Density-matrix bounds for protonated hydrogen cyanide (HCNH⁺) as the C–N bond stretches, (8e, 8o)

The model geometry is linear, with these bond lengths in Å: C–N 1.14; C–H1 1.10; N–H2 1.02. From there C–N is set to r = 1, 1.14, 1.4, 1.7, 1.9, 2.3 and 2.9 Å, the pieces moving rigidly. At each point H is the Coulomb Hamiltonian of 8 electrons in the 8 natural orbitals of a ¹A₁ CASSCF/def2-SVP solution, with 3 inner orbitals (3 a₁) kept full. This finite model is defined by its integrals in double precision, and its lower bounds say nothing about the continuum.

Orbitals at 1.14 Å (C2v labels; main atomic weights):
1 (a₁): σ(C–N); N 2s 46%, C 2p 28%
2 (a₁): σ(N–H2); N 2p 56%, H2 1s 27%
3 (b₁), 4 (b₂): π(C–N); N 2p 61%, C 2p 38%
5 (b₁), 6 (b₂): π*(C–N); C 2p 59%, N 2p 37%
7 (a₁): σ*(C–N, N–H2); N 2s 37%, H2 1s 37%
8 (a₁): σ*(C–N, N–H2); N 2p 32%, H2 1s 26%, C 2s 24%

E(r) is H's lowest singlet eigenvalue, in millihartree (mEh) from −93.085 hartree. The correlation energy will mean its depth below the restricted Hartree–Fock solution of H that is reached from Φ, the closed-shell determinant of these orbitals with most weight in that state. How do the lower bounds hold up along this path, and do MP2 or coupled cluster fall below them?

Energy bounds are rounded outwards (lower ones down, upper ones up), and MP2, CCSD and CCSD(T) energies towards E. The bounds' gaps, and the percentages that follow, come from the printed numbers.

⟨H⟩ is linear in the one- and two-electron density matrices (the moments), so its minimum under conditions that every state obeys is a lower bound, here certified in interval arithmetic. The minimizing moments are called the optimum. With annihilators a, occupations n = a†a and their total N, ⟨B†B⟩ ≥ 0 for any linear combination B of monomials aa (D), a†a† (Q) or a†a (G). For aaa (T1) or a†aa (T2), the three-electron terms cancel in ⟨B†B + BB†⟩ ≥ 0. The moments are spin-invariant, and obey the sum rules ⟨X(N − 8)⟩ = ⟨XS_z⟩ = 0 for X = 1 or a†a.

Full CI gives the trial state Ψ (¹A₁), which is numerically exact, so the gaps below are the lower bounds' own slack.
r | natural occupations | weight of Φ | correlation energy | E ≤
1 Å | 1.99 1.98 1.96 1.96 0.04 0.04 0.02 0.01 | 0.95 | 126 | −74.106
1.14 Å | 1.98 1.98 1.94 1.94 0.06 0.06 0.02 0.02 | 0.93 | 150 | −150.927
1.4 Å | 1.98 1.96 1.89 1.89 0.11 0.11 0.04 0.02 | 0.87 | 204 | −58.12
1.7 Å | 1.98 1.92 1.75 1.75 0.25 0.25 0.09 0.02 | 0.73 | 277 | 110.87
1.9 Å | 1.98 1.86 1.58 1.58 0.41 0.41 0.15 0.02 | 0.57 | 301 | 195.95
2.3 Å | 1.98 1.70 1.26 1.26 0.74 0.74 0.31 0.02 | 0.28 | 328 | 287.81
2.9 Å | 1.98 1.34 1.08 1.08 0.92 0.92 0.66 0.02 | 0.13 | 390 | 332.6

Lower bounds, with each gap as a share of the correlation energy:
r | DQ | DQG | DQG+T1 | DQG+T1+T2
1 Å | −735 (525%) | −86.39 (9.7%) | −77.91 (3.0%) | −74.613 (0.40%)
1.14 Å | −963 (541%) | −166.19 (10%) | −156.43 (3.7%) | −151.828 (0.60%)
1.4 Å | −1226 (572%) | −80.8 (11%) | −68.63 (5.2%) | −60.54 (1.2%)
1.7 Å | −1637 (631%) | 78.9 (12%) | 92.75 (6.5%) | 105.08 (2.1%)
1.9 Å | −1789 (659%) | 159.6 (12%) | 174.5 (7.1%) | 187.42 (2.8%)
2.3 Å | −2004 (699%) | 244.5 (13%) | 260.8 (8.2%) | 276.01 (3.6%)
2.9 Å | −2233 (658%) | 261.0 (18%) | 279.8 (14%) | 291.0 (11%)
mean seconds | 0.1 | 0.2 | 0.5 | 2.7

Next is the DQG optimum, uncertified. An eigenvalue is the least value of a condition's mean square over B with coefficients of norm 1 (– if above −10⁻⁵). At 2.3 Å and 2.9 Å another singlet is so close that the optimum may resemble a mixture of states.
r | DQG gap | largest difference from Ψ's occupations | T1 eigenvalue | T2 eigenvalue | gap closed by T1
1 Å | 12.284 | 0.0047 | −0.0049 | −0.0068 | 69%
1.14 Å | 15.263 | 0.0077 | −0.0061 | −0.0088 | 64%
1.4 Å | 22.68 | 0.019 | −0.0096 | −0.014 | 54%
1.7 Å | 31.97 | 0.016 | −0.019 | −0.027 | 43%
1.9 Å | 36.35 | 0.039 | −0.026 | −0.038 | 41%
2.3 Å | 43.31 | 0.22 | −0.066 | −0.087 | 38%
2.9 Å | 71.6 | 0.64 | −0.055 | −0.12 | 26%

At 1.14 Å, Ψ has the leading weights |22220000⟩ 0.928, |22111100⟩ 0.017, |22022000⟩ 0.014 (digits are occupations of that point's natural orbitals, in order). The DQG optimum violates T1, for example on orbitals 2 [σ(N–H2)] and 7, 8 [σ*(C–N, N–H2)]. Take B₁ = a₈↓a₈↑a₂↑ and B₂ = a₇↓a₇↑a₂↑ (braces are anticommutators).
rounded mean of | Ψ | DQG
{B₁†, B₁} = n₂↑n₈↑n₈↓ + (1−n₂↑)(1−n₈↑)(1−n₈↓) = 1 − n₂↑ − n₈↑ − n₈↓ + n₂↑n₈↑ + n₂↑n₈↓ + n₈↑n₈↓ | 0.0036 | 0.0018
{B₂†, B₂} = n₂↑n₇↑n₇↓ + (1−n₂↑)(1−n₇↑)(1−n₇↓) | 0.0059 | 0.0014
{B₁†, B₂} = [n₂↑ + (1−n₂↑)]a†₈↑a†₈↓a₇↓a₇↑ = a†₈↑a†₈↓a₇↓a₇↑ | 0.0024 | 0.0035
In the last column the cross term's size exceeds the Cauchy–Schwarz limit √(0.0018×0.0014) = 0.0016. For B = B₁ − B₂, ⟨B†B + BB†⟩ = 0.0018 + 0.0014 − 2×0.0035 = −0.0038, against 0.0047 in Ψ. Alone, this 2×2 block gives E ≥ −166.03, closing 1.0% of the gap.

That optimum also violates T2, for example on orbitals 2 [σ(N–H2)], 3 [π(C–N)], 5 [π*(C–N)] and 8 [σ*(C–N, N–H2)]. Take B₁ = a†₈↓a₅↓a₂↑ and B₂ = a†₂↓a₃↓a₂↑.
rounded mean of | Ψ | DQG
{B₁†, B₁} = n₂↑n₅↓(1−n₈↓) + (1−n₂↑)(1−n₅↓)n₈↓ = n₈↓ + n₂↑n₅↓ − n₂↑n₈↓ − n₅↓n₈↓ | 0.0292 | 0.0325
{B₂†, B₂} = n₂↑(1−n₂↓)n₃↓ + (1−n₂↑)n₂↓(1−n₃↓) | 0.0048 | 0.0015
{B₁†, B₂} = [n₂↑ + (1−n₂↑)]a†₂↓a†₅↓a₈↓a₃↓ = a†₂↓a†₅↓a₈↓a₃↓ | −0.0089 | −0.0107
In the last column the cross term's size exceeds the Cauchy–Schwarz limit √(0.0325×0.0015) = 0.0070. For B = B₁ + 3B₂, ⟨B†B + BB†⟩ = 0.0325 + 9×0.0015 − 6×0.0107 = −0.0182, against 0.0190 in Ψ. Alone, this 2×2 block gives E ≥ −166.07, closing 0.8% of the gap.

At 2.9 Å, where the DQG gap is largest in mEh, Ψ has the leading weights |22111100⟩ 0.128, |22220000⟩ 0.125, |22022000⟩ 0.097. The DQG optimum violates T1, for example on orbitals 2 [σ(C–N)], 3, 4 [π(C–N)] and 5, 6 [π*(C–N)]. Take B₁ = a₆↓a₃↑a₂↑ and B₂ = a₅↓a₄↑a₂↑.
rounded mean of | Ψ | DQG
{B₁†, B₁} = n₂↑n₃↑n₆↓ + (1−n₂↑)(1−n₃↑)(1−n₆↓) = 1 − n₂↑ − n₃↑ − n₆↓ + n₂↑n₃↑ + n₂↑n₆↓ + n₃↑n₆↓ | 0.273 | 0.192
{B₂†, B₂} = n₂↑n₄↑n₅↓ + (1−n₂↑)(1−n₄↑)(1−n₅↓) | 0.273 | 0.192
{B₁†, B₂} = [n₂↑ + (1−n₂↑)]a†₃↑a†₆↓a₅↓a₄↑ = a†₃↑a†₆↓a₅↓a₄↑ | 0.223 | 0.200
In the last column the cross term's size exceeds the Cauchy–Schwarz limit √(0.192×0.192) = 0.192. For B = B₁ − B₂, ⟨B†B + BB†⟩ = 0.192 + 0.192 − 2×0.200 = −0.016, against 0.100 in Ψ. Alone, this 2×2 block gains next to nothing.

That optimum also violates T2, for example on orbitals 3, 4 [π(C–N)] and 5, 6 [π*(C–N)]. Take B₁ = a†₃↓a₆↓a₆↑ and B₂ = a†₅↓a₆↓a₄↑.
rounded mean of | Ψ | DQG
{B₁†, B₁} = (1−n₃↓)n₆↑n₆↓ + n₃↓(1−n₆↑)(1−n₆↓) = n₃↓ − n₃↓n₆↑ − n₃↓n₆↓ + n₆↑n₆↓ | 0.345 | 0.257
{B₂†, B₂} = n₄↑(1−n₅↓)n₆↓ + (1−n₄↑)n₅↓(1−n₆↓) | 0.054 | 0.048
{B₁†, B₂} = −[n₆↓ + (1−n₆↓)]a†₅↓a†₆↑a₄↑a₃↓ = −a†₅↓a†₆↑a₄↑a₃↓ | −0.113 | −0.139
In the last column the cross term's size exceeds the Cauchy–Schwarz limit √(0.257×0.048) = 0.111. For B = B₁ + 2B₂, ⟨B†B + BB†⟩ = 0.257 + 4×0.048 − 4×0.139 = −0.107, against 0.109 in Ψ. Alone, this 2×2 block gains next to nothing.

MP2, CCSD (iterated from the CISD amplitudes) and CCSD(T) are floating-point values for the same H, on the restricted Hartree–Fock solution that Φ relaxes to. A value below a lower bound is marked with the first rung that shows it. A – means that the method was not run, the reference being too poor, or did not converge. Unmarked values lie above E.
r | HOMO–LUMO gap (hartree) | MP2 | CCSD | CCSD(T)
1 Å | 1.10 | −64.2 | −73.19 | −73.37
1.14 Å | 0.90 | −143.7 | −149.11 | −149.50
1.4 Å | 0.65 | −62.8 < DQG+T1+T2 | −52.5 | −54.4
1.7 Å | 0.47 | 193.3 | 122.5 | 94.3 < DQG+T1+T2
1.9 Å | 0.43 | 388.0 | 206.9 | 69.0 < DQG
2.3 Å | 0.32 | 558.4 | – | –
2.9 Å | 0.24 | 660.7 | – | –
MP2 is below this H's exact energy at 1.4 Å, by at least −60.54 − (−62.8) = 2.26 mEh (1.1% of the correlation energy). CCSD(T) is below this H's exact energy at 1.7 Å and 1.9 Å, at 1.9 Å by at least 187.42 − 69.0 = 118.42 mEh (39% of the correlation energy).

One point's lower bound and another's upper bound enclose E(2.9 Å) − E(1.14 Å), which the trial energies put at 483.527.
conditions | at least | at most | width over that
DQG | 261.0 − (−150.927) = 411.927 | 332.6 − (−166.19) = 498.79 | 18%
DQG+T1 | 279.8 − (−150.927) = 430.727 | 332.6 − (−156.43) = 489.03 | 12%
DQG+T1+T2 | 291.0 − (−150.927) = 441.927 | 332.6 − (−151.828) = 484.428 | 8.8%
DQG proves that 1.14 Å is the lowest of these points in this orbital space, whereas DQ cannot rule out 1 Å, 1.4 Å, 1.7 Å, 1.9 Å, 2.3 Å or 2.9 Å.